Raising a lower bound with T1 and T2 operators, a few at a time: two empty orbitals and two lone pairs of Be₂ at 3.15 Å

Be₂, with its nuclei 3.15 Å apart along z. We keep 4 electrons in 4 localized RHF/cc-pVTZ orbitals, and freeze the other 4. Filled in the mean field: 1 = s(Be2), 2 = s(Be1). Empty: 3 = p(Be2), 4 = p(Be1).

Let a_p and b_p remove an up and a down electron from orbital p, and E_pq = a_p†a_q + b_p†b_q. Then H = Σ h_pq E_pq + ½ Σ (pq|rs) (E_pq E_rs − δ_qr E_ps) is defined by these rounded integrals, with h_pq = h_qp and (pq|rs) = (qp|rs) = (rs|pq). Any others are set to zero. That can drop small repulsion integrals, apart from their mean field, which we add to h. With that and the rounding, this H is only a model of the active space. Energies are in millihartree.
h11 = −984, h22 = −984, h33 = −835, h44 = −835, h12 = −52, h13 = 72, h14 = −12, h23 = 12, h24 = −72, h34 = 36
(11|11) = 341, (11|22) = 169, (11|33) = 344, (11|44) = 180, (22|22) = 341, (22|33) = 180, (22|44) = 344, (33|33) = 373, (33|44) = 191, (44|44) = 373
(12|12) = 6, (13|13) = 71, (14|14) = 13, (23|23) = 13, (24|24) = 71, (34|34) = 5
(11|12) = 6, (11|13) = −7, (11|14) = −33, (11|23) = −29, (11|24) = 33, (11|34) = 8, (22|12) = 6, (22|13) = −33, (22|14) = 29, (22|23) = 33, (22|24) = 7, (22|34) = 8, (33|12) = 8, (33|13) = −6, (33|14) = −30, (33|23) = −32, (33|24) = 37, (33|34) = 9, (44|12) = 8, (44|13) = −37, (44|14) = 32, (44|23) = 30, (44|24) = 6, (44|34) = 9
(12|13) = −14, (12|14) = 2, (12|23) = −2, (12|24) = 14, (12|34) = 3, (13|14) = −6, (13|24) = −10, (13|34) = −10, (14|23) = 10, (23|24) = −6, (24|34) = 10

E₀ is the lowest energy of this finite-basis H for N↑ = 2 up and N↓ = 2 down electrons. Write u_p = a_p†a_p and d_p = b_p†b_p for the occupations. ⟨H⟩ is linear in the moments, the expectation values of normal-ordered products, which make up the reduced density matrices (RDMs). As H is real, we can take the state to be real, so that a product and its adjoint have the same moment. We also average every state over exchanging up and down, so that ⟨d1⟩ = ⟨u1⟩ and so on. Minimizing ⟨H⟩ over all values of the moments that meet a chosen set of necessary conditions is a semidefinite program, and gives a lower bound (the variational 2-RDM method, or bootstrap).

The N-representability conditions that we impose are:
- Sum rules: ⟨(N↑ − 2)X⟩ = ⟨(N↓ − 2)X⟩ = 0, where X is 1, a_p†a_q or b_p†b_q.
- The square O†O has ⟨O†O⟩ ≥ 0 for every real combination O of the operators in a chosen basis, so that their moment matrix ⟨A†B⟩ is positive semidefinite. It has a block for each way of changing N↑ and N↓, up to exchanging them: a†a (with b†b and 1), a†b, aa, ba, a†a†, a†b†, a and a†. Complete blocks give the P (pair), Q (hole pair) and G (particle–hole) conditions.

For a cubic operator O, the three-body terms cancel in the anticommutator {O†, O} = O†O + OO†, which we take as its square. So ⟨{O†, O}⟩ ≥ 0 is one more condition on the same moments (Erdahl). Cubic operators in the basis get blocks of their own, with entries ⟨{A†, B}⟩. The blocks are a†aa (with b†ba) and b†aa, which if complete give the T2 condition, and aaa and baa, which give T1.

This H is small enough to diagonalize, so we do that first. To make a trial state, we take the main kets of the exact lowest state, and optimize and round their amplitudes. This trial state, which we don't normalize, gives an upper bound. In its kets, pq creates the singlet pair a_p†b_q† + a_q†b_p†, and pp creates a_p†b_p†.
ψ = 500|11 22⟩ − 104|11 44⟩ − 104|22 33⟩ − 38|14 23⟩ + 26|11 34⟩ + 26|22 34⟩ + 21|33 44⟩ − 15|12 33⟩ − 15|12 44⟩ − 13|13 24⟩ − 11|11 23⟩ − 11|11 33⟩ + 11|14 22⟩ − 11|22 44⟩ + 3|14 33⟩ − 3|23 44⟩
Its energy is U ≈ −2624.300, and its correlation energy, counted from its first ket, is 34. The orbitals hold 1.89, 1.89, 0.11 and 0.11 electrons. By the gap we mean U minus the lower bound, and by a gain or loss a rise or fall of the lower bound. We also use E₀ to judge our progress and decide when to stop.

We start with every linear and quadratic operator in the basis. The bound is then −2625.477.

At each step we look for single operators or small groups that would rule out the current minimizer, and shortlist them, mainly by cheap estimates that use ψ. We try each candidate by solving again, and keep the one that raises the bound most per operator. Those that we show or work through are picked afterwards: the winner, and a sample that favours large gains and violations. Choices are made before rounding, and ties or very near ties are broken arbitrarily. Gains, losses and computed bounds follow from the rounded gaps, so a very small gain or loss shows as zero. Moments, matrix entries, weights and other diagnostics are each rounded from unrounded values, so they can disagree in the last digits, or show as zero when small. Numbers are computed in floating point unless they are called proved. Proved bounds are rounded outwards, and the windows between them come from the printed numbers, as do percentages. By the minimizer we mean the optimal moments, taken near their analytic centre if they aren't unique.

The dual solution is a certificate: it writes ⟨H⟩ as the bound plus nonnegative terms, such as weighted squares. A term's slack is its value in ψ, so the slacks add up to the gap and show where the bound, or ψ, falls short. In a tight certificate, an operator's square can therefore have a large weight only if the operator nearly annihilates ψ. A certificate's split into squares isn't unique, so squares that we quote in different places can come from different splits.

Step 1. The gap is 1.177. We try 24 candidates, and show 7.
Terms with most slack, taking at most one from each block: the square of u4 + d4 + 0.97 u2 − 1.95 + … with weight 109 has 0.23; the square of b3a1 + b4a2 + b1a3 + b2a4 + … with weight 12 has 0.16.
The off-diagonal moments that lower the minimizer's energy most, relative to ψ, are ⟨a1†b1†b3a3⟩ = −0.199 (−0.193 in ψ; coefficient 142 in ⟨H⟩, counting every term with this moment), ⟨a2†b2†b4a4⟩ = −0.199 (−0.193 in ψ; coefficient 142 in ⟨H⟩), ⟨d1a1†a4⟩ = 0.027 (0.022 in ψ; coefficient −132 in ⟨H⟩) and ⟨d2a2†a3⟩ = −0.027 (−0.022 in ψ; coefficient 132 in ⟨H⟩).
Gains from some candidates: b1†a3a1, b1†a4a2, b2†a4a1 and b4†a3a1 → 0.075; b1†a3a1, b2†a4a1 and b4†a3a1 → 0.049; b1†a3a2 and b2†a4a2 → 0.033; b1a3a1 and b2a4a1 → 0.029; b1a3a1, b2a3a2, b1a4a2 and b4a4a2 → 0.075; b2a3a1 and b1a4a1 → 0.033; b2a3a2 and b1a4a2 → 0.033.
A larger group can help where its members can't. So when progress is slow, we may also add many of a block's operators at once, and repeatedly drop those that the certificate needs least. Of the groups along the way that are small enough for one step (never over 14) and keep over 15% of the gain that the pruning starts with, we take the one that gains most per operator. Blocks that are hardly violated or lack fewer than four operators are left out. A dash means that the operators added gain too little to be worth pruning, or that pruning left no such group. In block a†aa the pruning starts from only 64 of the missing operators.
block | lowest eigenvalue if complete | missing operators | gain from all | group left by pruning | its gain | per operator
a†aa | −0.0067 | 88 | 1.151 | u1a2, u2a1, d1a2, b1†b2a2, b1†b4a2, d2a1, d2a2, d3a2, b3†b1a4, b3†b2a4, b4†b3a1, b4†b3a2, d4a2, b4†b2a3 | 0.183 | 0.013
b†aa | −0.0038 | 24 | 1.104 | b1†a4a2, b1†a4a3, b2†a3a1, b2†a4a1, b2†a4a3, b3†a3a1, b3†a3a2, b4†a2a1, b4†a3a1, b4†a4a1, b4†a4a2, b4†a4a3 | 0.633 | 0.053
baa | −0.0038 | 24 | 1.104 | b1a2a1, b2a2a1, b4a2a1, b1a3a1, b4a3a1, b3a4a1, b2a3a2, b4a3a2, b2a4a2, b3a4a2, b4a4a2, b4a4a3 | 0.633 | 0.053
We keep b1a2a1, b2a2a1, b4a2a1, b1a3a1, b4a3a1, b3a4a1, b2a3a2, b4a3a2, b2a4a2, b3a4a2, b4a4a2 and b4a4a3.

If a square averages to −v at the minimizer, forcing it up to zero should raise the bound by about kv²/2, where k is its stiffness. A new operator often gains more than that, since it allows other squares too. One extra solve gives the stiffness of every square: 1/k = gᵀ(∇²Φ)⁻¹g, where g is the gradient of that average with respect to the independent moments, and Φ = −μ Σ log det is the interior-point solver's barrier, summed over the blocks and scalar inequalities, at the central path's point with μ = gap/200.

Step 2. The gap is 0.544. We try 23 candidates, and show 8.
(a) The minimizer has ⟨u4⟩ = 0.0566 (0.0554 in ψ) and ⟨a1†b4†b3a2⟩ = −0.0321 (−0.0309 in ψ; coefficient 12 in ⟨H⟩). For A = b1a4a2, B = b4a2a1, C = b2a3a2 and D = b1a2a1,
⟨{A†, A}⟩ = 1 − ⟨u1⟩ − ⟨u2⟩ − ⟨u4⟩ + ⟨u1d2⟩ + ⟨u1d4⟩ + ⟨u2u4⟩ = 0.0128
⟨{A†, B}⟩ = −⟨a1†b4†b1a4⟩ = −0.0064, ⟨{B†, B}⟩ = 1 − ⟨u1⟩ − ⟨u2⟩ − ⟨u4⟩ + ⟨u1u2⟩ + ⟨u1d4⟩ + ⟨u2d4⟩ = 0.0057
⟨{A†, C}⟩ = ⟨a1†b4†b3a2⟩ = −0.0321, ⟨{B†, C}⟩ = −⟨a1†b4†b2a3⟩ = 0.0191, ⟨{C†, C}⟩ = 1 − 2⟨u2⟩ − ⟨u3⟩ + ⟨u2u3⟩ + ⟨u2d2⟩ + ⟨u2d3⟩ = 0.0794
⟨{A†, D}⟩ = ⟨a1†a4⟩ − ⟨d1a1†a4⟩ − ⟨u2a1†a4⟩ = −0.023, ⟨{B†, D}⟩ = −⟨a1†a4⟩ + ⟨d1a1†a4⟩ + ⟨d2a1†a4⟩ = 0.022, ⟨{C†, D}⟩ = −⟨a1†b1†b3a2⟩ = 0.003, ⟨{D†, D}⟩ = 1 − 2⟨u1⟩ − ⟨u2⟩ + ⟨u1u2⟩ + ⟨u1d1⟩ + ⟨u1d2⟩ = 0.89
So O = A − 0.7B + 0.6C + 0.04D has ⟨{O†, O}⟩ = −0.0029, against 0.00049 in ψ.
Adding b1a4a2 would give the enlarged matrix the lowest eigenvalue −0.0019, whose eigenvector's square has stiffness 25000, which suggests a gain of 0.045. It gains 0.071.
(b) The minimizer has ⟨a1†b2†b1a2⟩ = 0.0073 (0.0051 in ψ; coefficient 12 in ⟨H⟩). For A = b2†a4a2, B = b1†a4a1 and C = b1†a3a2,
⟨{A†, A}⟩ = ⟨u2⟩ + ⟨u2u4⟩ − ⟨u2d2⟩ − ⟨u2d4⟩ = 0.0131
⟨{A†, B}⟩ = −⟨a1†b2†b1a2⟩ = −0.0073, ⟨{B†, B}⟩ = ⟨u1⟩ + ⟨u1u4⟩ − ⟨u1d1⟩ − ⟨u1d4⟩ = 0.0028
⟨{A†, C}⟩ = −⟨a1†b4†b3a2⟩ = 0.0321, ⟨{B†, C}⟩ = ⟨a1†a4†a3a2⟩ = −0.0106, ⟨{C†, C}⟩ = ⟨u1⟩ − ⟨u1d2⟩ − ⟨u1d3⟩ + ⟨u2u3⟩ = 0.080
So O = A + 0.9B − 0.3C has ⟨{O†, O}⟩ = −0.0041, against 0.00092 in ψ.
Adding b1†a4a1, b1†a3a2 and b2†a4a2 would give eigenvalue −0.0022 and stiffness 5400, so we expect 0.013. They gain 0.008, though none of them helps alone.
Gains from other candidates: b3a2a1, b2a3a1 and b1a4a1 → 0.252; b2a3a1 → 0.070; b2a3a1, b1a4a1 and b1a3a2 → 0.225; b2a3a1 and b1a3a2 → 0.124; b3a3a2 → 0.045; b2a4a3 → 0.052.
We keep b3a2a1, b2a3a1 and b1a4a1.

Step 3. The gap is 0.292. We try 18 candidates, and show 9.
(a) The minimizer has ⟨a1†b4†b2a3⟩ = −0.0195 (−0.0185 in ψ; coefficient −40 in ⟨H⟩) and ⟨a3†b3†b4a4⟩ = 0.0106 (0.0097 in ψ; coefficient 10 in ⟨H⟩). For A = b1†a2a1, B = b4†a3a1 and C = b3†a4a1,
⟨{A†, A}⟩ = ⟨u1⟩ + ⟨u1u2⟩ − ⟨u1d1⟩ − ⟨u1d2⟩ = 0.00527
⟨{A†, B}⟩ = −⟨a1†b3†b2a4⟩ = −0.00158, ⟨{B†, B}⟩ = ⟨u4⟩ + ⟨u1u3⟩ − ⟨u1d4⟩ − ⟨u3d4⟩ = 0.0032
⟨{A†, C}⟩ = −⟨a1†b4†b2a3⟩ = 0.01953, ⟨{B†, C}⟩ = −⟨a3†b3†b4a4⟩ = −0.0106, ⟨{C†, C}⟩ = ⟨u3⟩ + ⟨u1u4⟩ − ⟨u1d3⟩ − ⟨u3d4⟩ = 0.0778
So O = A − 0.5B − 0.3C has ⟨{O†, O}⟩ = −0.00025, against 0.00018 in ψ.
Adding b1†a2a1, b3†a4a1 and b4†a3a1 would give eigenvalue −0.00020 and stiffness 150000, so we expect 0.003. They gain 0.003, though none of them helps alone.
(b) The minimizer has ⟨a1†b4†b2a3⟩ = −0.0195 (−0.0185 in ψ; coefficient −40 in ⟨H⟩) and ⟨d1a1†a4⟩ = 0.0253 (0.0219 in ψ; coefficient −132 in ⟨H⟩). For A = b1a4a2, B = b4a2a1, C = b2a3a2 and D = b1a2a1,
⟨{A†, A}⟩ = 1 − ⟨u1⟩ − ⟨u2⟩ − ⟨u4⟩ + ⟨u1d2⟩ + ⟨u1d4⟩ + ⟨u2u4⟩ = 0.01229
⟨{A†, B}⟩ = −⟨a1†b4†b1a4⟩ = −0.00758, ⟨{B†, B}⟩ = 1 − ⟨u1⟩ − ⟨u2⟩ − ⟨u4⟩ + ⟨u1u2⟩ + ⟨u1d4⟩ + ⟨u2d4⟩ = 0.0057
⟨{A†, C}⟩ = ⟨a1†b4†b3a2⟩ = −0.03096, ⟨{B†, C}⟩ = −⟨a1†b4†b2a3⟩ = 0.01953, ⟨{C†, C}⟩ = 1 − 2⟨u2⟩ − ⟨u3⟩ + ⟨u2u3⟩ + ⟨u2d2⟩ + ⟨u2d3⟩ = 0.0806
⟨{A†, D}⟩ = ⟨a1†a4⟩ − ⟨d1a1†a4⟩ − ⟨u2a1†a4⟩ = −0.0240, ⟨{B†, D}⟩ = −⟨a1†a4⟩ + ⟨d1a1†a4⟩ + ⟨d2a1†a4⟩ = 0.023, ⟨{C†, D}⟩ = −⟨a1†b1†b3a2⟩ = 0.004, ⟨{D†, D}⟩ = 1 − 2⟨u1⟩ − ⟨u2⟩ + ⟨u1u2⟩ + ⟨u1d1⟩ + ⟨u1d2⟩ = 0.89
So O = A − 0.5B + 0.5C + 0.04D has ⟨{O†, O}⟩ = −0.00054, against 0.00019 in ψ.
Adding b1a4a2 would give eigenvalue −0.0010 and stiffness 96000, so we expect 0.048. It gains 0.056.
Gains from other candidates: b1†a3a1, b2†a4a1 and b4†a3a1 → 0.001; b1†a4a1 and b2†a3a1 → 0.001; b1†a4a1 and b2†a4a2 → 0.001; b3a3a1 → 0.054; b2a4a1 → 0.054; b4a4a1 → 0.011; b1a3a2 → 0.055.
We keep b1a4a2, which takes three electrons from s(Be2), s(Be1) and p(Be1). Since b1a4a2 takes an electron from the nearly empty p(Be1), and its adjoint puts an electron into the nearly full s(Be2), both nearly annihilate ψ, and its square averages to only 0.012 there. The new certificate has b1a4a2 in the square of b1a4a2 + 0.88 b4a4a2 − 0.51 b3a4a2 − 0.47 b3a4a1 + …, with weight 47, and its cross terms with b1a4a2 supply 82 of the coefficient 116 of ⟨d2a1†a4⟩ in ⟨H⟩.

Step 4. The gap is 0.236. We try 13 candidates, and show 8.
Slack in each block or other part of the certificate, leaving out any that rounds to zero: a†a 0.129, a†b 0.016, ba 0.036, a†b† 0.031, baa 0.024.
The minimizer has ⟨a1†a4†a3a2⟩ = −0.0110 (−0.0124 in ψ; coefficient 52 in ⟨H⟩) and ⟨u3d4⟩ = 0.01193 (0.01219 in ψ). For A = b3a4a1, B = b4a3a1, C = b4a4a2 and D = b3a3a2,
⟨{A†, A}⟩ = 1 − ⟨u1⟩ − ⟨u3⟩ − ⟨u4⟩ + ⟨u1u4⟩ + ⟨u1d3⟩ + ⟨u3d4⟩ = 0.00528
⟨{A†, B}⟩ = ⟨a3†b4†b3a4⟩ = 0.007661, ⟨{B†, B}⟩ = 1 − ⟨u1⟩ − ⟨u3⟩ − ⟨u4⟩ + ⟨u1u3⟩ + ⟨u1d4⟩ + ⟨u3d4⟩ = 0.01530
⟨{A†, C}⟩ = ⟨a1†b3†b4a2⟩ = −0.003468, ⟨{B†, C}⟩ = ⟨a1†a3†a4a2⟩ = −0.00513, ⟨{C†, C}⟩ = 1 − ⟨u2⟩ − 2⟨u4⟩ + ⟨u2u4⟩ + ⟨u2d4⟩ + ⟨u4d4⟩ = 0.00289
⟨{A†, D}⟩ = ⟨a1†a4†a3a2⟩ = −0.01103, ⟨{B†, D}⟩ = ⟨a1†b4†b3a2⟩ = −0.03049, ⟨{C†, D}⟩ = ⟨a3†b3†b4a4⟩ = 0.00998, ⟨{D†, D}⟩ = 1 − ⟨u2⟩ − 2⟨u3⟩ + ⟨u2u3⟩ + ⟨u2d3⟩ + ⟨u3d3⟩ = 0.0785
So O = A − 0.7B + 0.7C − 0.22D has ⟨{O†, O}⟩ = −0.00017, against 0.000020 in ψ.
Adding b3a3a2 would give eigenvalue −0.00032 and stiffness 220000, so we expect 0.011. It gains 0.021.
Other candidates:
add | lowest eigenvector of the enlarged matrix | eigenvalue −v | eigenvector's square in ψ | k | kv²/2 | gain
b3a3a1 | 0.7 b3a3a1 − 0.5 b3a2a1 − 0.3 b4a3a1 + 0.2 b1a3a1 + … | −0.00080 | 0.000015 | 130000 | 0.042 | 0.078
b2a4a1 | 0.7 b2a4a1 − 0.4 b1a4a2 + 0.3 b4a2a1 + 0.3 b2a4a2 + … | −0.00052 | 0.000034 | 53000 | 0.007 | 0.051
b4a4a1 | 0.7 b3a4a1 − 0.5 b4a4a2 + 0.3 b4a3a2 − 0.2 b4a4a1 + … | −0.00039 | 0.000028 | 240000 | 0.018 | 0.022
b1a3a2 | 0.8 b1a3a2 + 0.3 b4a3a1 − 0.3 b3a2a1 + 0.2 b4a3a2 + … | −0.00068 | 0.000037 | 64000 | 0.015 | 0.051
b1a4a3 | 0.6 b1a4a3 − 0.6 b4a3a2 − 0.4 b2a3a1 + 0.3 b1a4a2 + … | −0.00057 | 0.000049 | 44000 | 0.007 | 0.030
b2a4a3 | 0.6 b3a4a1 + 0.5 b2a4a3 − 0.4 b4a4a2 − 0.3 b4a3a1 + … | −0.00030 | 0.000055 | 210000 | 0.009 | 0.028
b3a4a3 | 0.6 b1a3a1 − 0.5 b2a3a1 + 0.5 b2a4a2 + 0.09 b3a4a3 + … | −0.00027 | 0.000018 | 450000 | 0.016 | 0.022
We keep b3a3a1, which takes three electrons from s(Be2) and p(Be2). Since b3a3a1 takes an electron from the nearly empty p(Be2), and its adjoint puts an electron into the nearly full s(Be2), both nearly annihilate ψ, and its square averages to only 0.0029 there. The new certificate has b3a3a1 in the square of b3a3a1 − 0.73 b2a4a2 + 0.53 b1a3a1 − 0.31 b4a3a1 + …, with weight 170, and its cross terms with b3a3a1 supply 105 of the coefficient 144 of ⟨a3†a4⟩ in ⟨H⟩.

Step 5. The gap is 0.158. We try 11 candidates, and show 7.
(a) The minimizer has ⟨u1u4⟩ = 0.0419 (0.0423 in ψ). For A = b2a4a1, B = b1a3a1 and C = b1a4a2,
⟨{A†, A}⟩ = 1 − ⟨u1⟩ − ⟨u2⟩ − ⟨u4⟩ + ⟨u1u4⟩ + ⟨u1d2⟩ + ⟨u2d4⟩ = 0.00258
⟨{A†, B}⟩ = ⟨a1†b3†b4a2⟩ = −0.00360, ⟨{B†, B}⟩ = 1 − 2⟨u1⟩ − ⟨u3⟩ + ⟨u1u3⟩ + ⟨u1d1⟩ + ⟨u1d3⟩ = 0.0058
⟨{A†, C}⟩ = ⟨a1†b2†b1a2⟩ = 0.00514, ⟨{B†, C}⟩ = ⟨a1†a3†a4a2⟩ = −0.00511, ⟨{C†, C}⟩ = 1 − ⟨u1⟩ − ⟨u2⟩ − ⟨u4⟩ + ⟨u1d2⟩ + ⟨u1d4⟩ + ⟨u2u4⟩ = 0.0125
So O = A + 0.4B − 0.25C has ⟨{O†, O}⟩ = −0.00014, against 0.000021 in ψ.
Adding b2a4a1 would give eigenvalue −0.00039 and stiffness 20000, so we expect 0.002. It gains 0.022.
(b) The minimizer has ⟨u2u3⟩ = 0.0418 (0.0423 in ψ) and ⟨a1†a4†a3a2⟩ = −0.0114 (−0.0124 in ψ; coefficient 52 in ⟨H⟩). For A = b1a3a2, B = b2a3a1, C = b2a4a2 and D = b1a4a1,
⟨{A†, A}⟩ = 1 − ⟨u1⟩ − ⟨u2⟩ − ⟨u3⟩ + ⟨u1d2⟩ + ⟨u1d3⟩ + ⟨u2u3⟩ = 0.00264
⟨{A†, B}⟩ = ⟨a1†b2†b1a2⟩ = 0.00514, ⟨{B†, B}⟩ = 1 − ⟨u1⟩ − ⟨u2⟩ − ⟨u3⟩ + ⟨u1u3⟩ + ⟨u1d2⟩ + ⟨u2d3⟩ = 0.01247
⟨{A†, C}⟩ = ⟨a1†b3†b4a2⟩ = −0.00360, ⟨{B†, C}⟩ = ⟨a1†a3†a4a2⟩ = −0.00511, ⟨{C†, C}⟩ = 1 − 2⟨u2⟩ − ⟨u4⟩ + ⟨u2u4⟩ + ⟨u2d2⟩ + ⟨u2d4⟩ = 0.0059
⟨{A†, D}⟩ = ⟨a1†a4†a3a2⟩ = −0.01135, ⟨{B†, D}⟩ = ⟨a1†b4†b3a2⟩ = −0.0305, ⟨{C†, D}⟩ = ⟨a1†b1†b2a2⟩ = 0.0125, ⟨{D†, D}⟩ = 1 − 2⟨u1⟩ − ⟨u4⟩ + ⟨u1u4⟩ + ⟨u1d1⟩ + ⟨u1d4⟩ = 0.081
So O = A − 0.6B + 0.4C − 0.14D has ⟨{O†, O}⟩ = −0.00028, against 0.000024 in ψ.
Adding b1a3a2 would give eigenvalue −0.00073 and stiffness 26000, so we expect 0.007. It gains 0.029.
Gains from other candidates: b4a4a1 → 0.011; b3a3a2 → 0.013; b1a4a3 → 0.022; b2a4a3 → 0.014; b3a4a3 → 0.014.
We keep b1a3a2, which takes three electrons from s(Be2), s(Be1) and p(Be2). The new certificate has b1a3a2 in the square of b1a3a2 − 0.79 b3a2a1 + 0.62 b2a4a2 + 0.3 b4a3a2 + …, with weight 75, and its cross terms with b1a3a2 supply −46 of the coefficient −48 of ⟨a1†a4⟩ in ⟨H⟩.

Step 6. The gap is 0.129. We try 12 candidates, and show 6.
Terms with most slack: the square of a2†a4 + b2†b4 − 0.45 a1†a3 − 0.45 b1†b3 + … with weight 64 has 0.033; the square of a1†b1† + 0.53 a2†b2† + 0.36 a2†b4† + 0.36 a4†b2† + … with weight 77 has 0.018.
add | eigenvector | −v | in ψ | k | kv²/2 | gain
b4a4a1 | 0.5 b3a4a1 + 0.4 b4a3a2 + 0.4 b3a3a1 − 0.2 b4a4a1 + … | −0.000074 | 0.0000078 | 360000 | 0.001 | 0.004
b3a3a2 | 0.8 b4a3a2 + 0.5 b3a4a1 − 0.2 b3a3a2 + 0.2 b1a4a2 + … | −0.00022 | 0.000024 | 300000 | 0.007 | 0.012
b3a3a2, b2a4a3 | 0.6 b4a3a2 − 0.6 b2a4a3 + 0.3 b4a4a2 − 0.2 b3a3a2 + … | −0.00050 | 0.000048 | 170000 | 0.021 | 0.034
b1a4a3 | 0.7 b4a3a2 − 0.6 b1a4a3 + 0.3 b4a4a2 − 0.2 b3a4a2 + … | −0.00022 | 0.000024 | 470000 | 0.011 | 0.018
b2a4a3 | 0.6 b3a4a1 + 0.5 b2a4a3 − 0.4 b4a4a2 − 0.3 b4a3a1 + … | −0.00028 | 0.000042 | 300000 | 0.012 | 0.019
b3a4a3 | 0.9 b1a3a1 − 0.3 b1a3a2 + 0.3 b3a2a1 + 0.1 b3a4a3 + … | −0.00027 | 0.000009 | 550000 | 0.020 | 0.021
We keep b3a4a3, which takes three electrons from p(Be2) and p(Be1). To see why b1a3a1 and b3a4a3 go together, note that (b1a3a1)†|22 34⟩ = −(b3a4a3)†|11 22⟩. These kets have amplitudes 26 and 500 in ψ, so they cancel in the adjoint of b1a3a1 + 0.052 b3a4a3. Its square averages to 0.0039 in ψ, against 0.0061 for b1a3a1 alone.

Step 7. The gap is 0.108. We try 8 candidates, and show 6.
add | eigenvector | −v | in ψ | k | kv²/2 | gain
b2a4a1 | 0.7 b2a4a1 + 0.4 b4a2a1 − 0.4 b3a4a2 − 0.3 b3a4a1 + … | −0.00026 | 0.000033 | 72000 | 0.002 | 0.011
b4a4a1 | 0.6 b3a3a1 − 0.4 b2a4a2 + 0.4 b3a4a1 − 0.2 b4a4a1 + … | −0.000049 | 0.0000084 | 2200000 | 0.003 | 0.005
b3a3a2, b2a4a3 | 0.6 b2a4a3 − 0.4 b4a3a2 − 0.4 b1a4a2 − 0.4 b4a4a2 + … | −0.00031 | 0.000040 | 90000 | 0.004 | 0.023
b1a4a3 | 0.6 b4a3a2 − 0.5 b1a4a3 − 0.4 b3a3a1 − 0.2 b1a3a2 + … | −0.000094 | 0.000019 | 510000 | 0.002 | 0.007
b1a4a3, b2a4a3 | 0.5 b2a4a3 + 0.5 b1a4a3 − 0.4 b4a3a2 − 0.4 b1a4a2 + … | −0.00028 | 0.000049 | 130000 | 0.005 | 0.022
b2a4a3 | 0.5 b3a4a1 + 0.5 b2a4a3 − 0.4 b1a4a2 − 0.4 b4a3a1 + … | −0.00017 | 0.000040 | 150000 | 0.002 | 0.014
We keep b2a4a3, which takes three electrons from s(Be1), p(Be2) and p(Be1). Note that b2a4a3|14 23⟩ = −b2a2a1|11 22⟩ and b2a4a3|13 24⟩ = b2a2a1|11 22⟩. In ψ, |14 23⟩, |13 24⟩ and |11 22⟩ have amplitudes −38, −13 and 500, so they cancel in b2a4a3 − 0.05 b2a2a1. Its square averages to 0.0025 in ψ, against 0.0049 for b2a4a3 alone. The new certificate has b2a4a3 in the square of b3a4a1 + 0.82 b2a4a3 − 0.74 b4a4a2 − 0.25 b2a3a1 + …, with weight 86, and its cross terms with b2a4a3 supply −35 of the coefficient −48 of ⟨a1†a4⟩ in ⟨H⟩.

With 20 operators added, the bound is −2624.394 and the gap is 0.094. We stop here, because little is left to gain in this way.

To judge what completing one block would gain, we can add up kv²/2 over the negative eigenvectors that it would have at the last minimizer:
block | lowest eigenvalue | Σ kv²/2 | gain
a†aa | −0.00041 | 0.13 | 0.068
b†aa | −0.00013 | 0.020 | 0.021
aaa | 0 | 0 | 0.000
baa | −0.00013 | 0.020 | 0.021
Completing every cubic block would leave a gap of 0.026.

To see which of the first 6 choices still matter, we take each out of the final basis in turn:
operators | gain when added | loss if removed now
b1a2a1, b2a2a1, b4a2a1, b1a3a1, b4a3a1, b3a4a1, b2a3a2, b4a3a2, b2a4a2, b3a4a2, b4a4a2, b4a4a3 | 0.633 | 0.971
b3a2a1, b2a3a1, b1a4a1 | 0.252 | 0.128
b1a4a2 | 0.056 | 0.022
b3a3a1 | 0.078 | 0.025
b1a3a2 | 0.029 | 0.028
b3a4a3 | 0.021 | 0.016

The sum-of-squares certificate for the conditions that we chose, rounded to rational numbers and verified in exact arithmetic, proves E₀ ≥ −2624.395. These are some of its main squares:
weight | operator | slack
179 | b4a4a2 − 0.48 b2a4a2 − 0.35 b4a2a1 − 0.29 b2a4a3 + … | 0.003
130 | b3a3a1 + 0.51 b1a3a1 − 0.43 b2a3a1 − 0.31 b2a4a2 + … | 0.001
122 | b4a2a1 − 0.38 b3a4a1 + 0.34 b3a2a1 − 0.27 b2a4a3 + … | 0.004
113 | b2a4a2 − 0.52 b1a3a1 + 0.49 b1a3a2 + 0.35 b4a3a1 + … | 0.002
96 | b3a4a1 − 0.57 b4a3a2 − 0.51 b4a3a1 + 0.47 b2a4a3 + … | 0.006
66 | b3a2a1 − 0.74 b1a3a1 − 0.5 b1a3a2 + 0.47 b1a4a2 + … | 0.004

With the trial state, we have proved −2624.395 ≤ E₀ ≤ −2624.300, a window of 0.095, or 0.28% of ψ's correlation energy. Our earlier diagonalization gave E₀ ≈ −2624.326, so the lower bound is off by 0.069 and the upper by 0.026.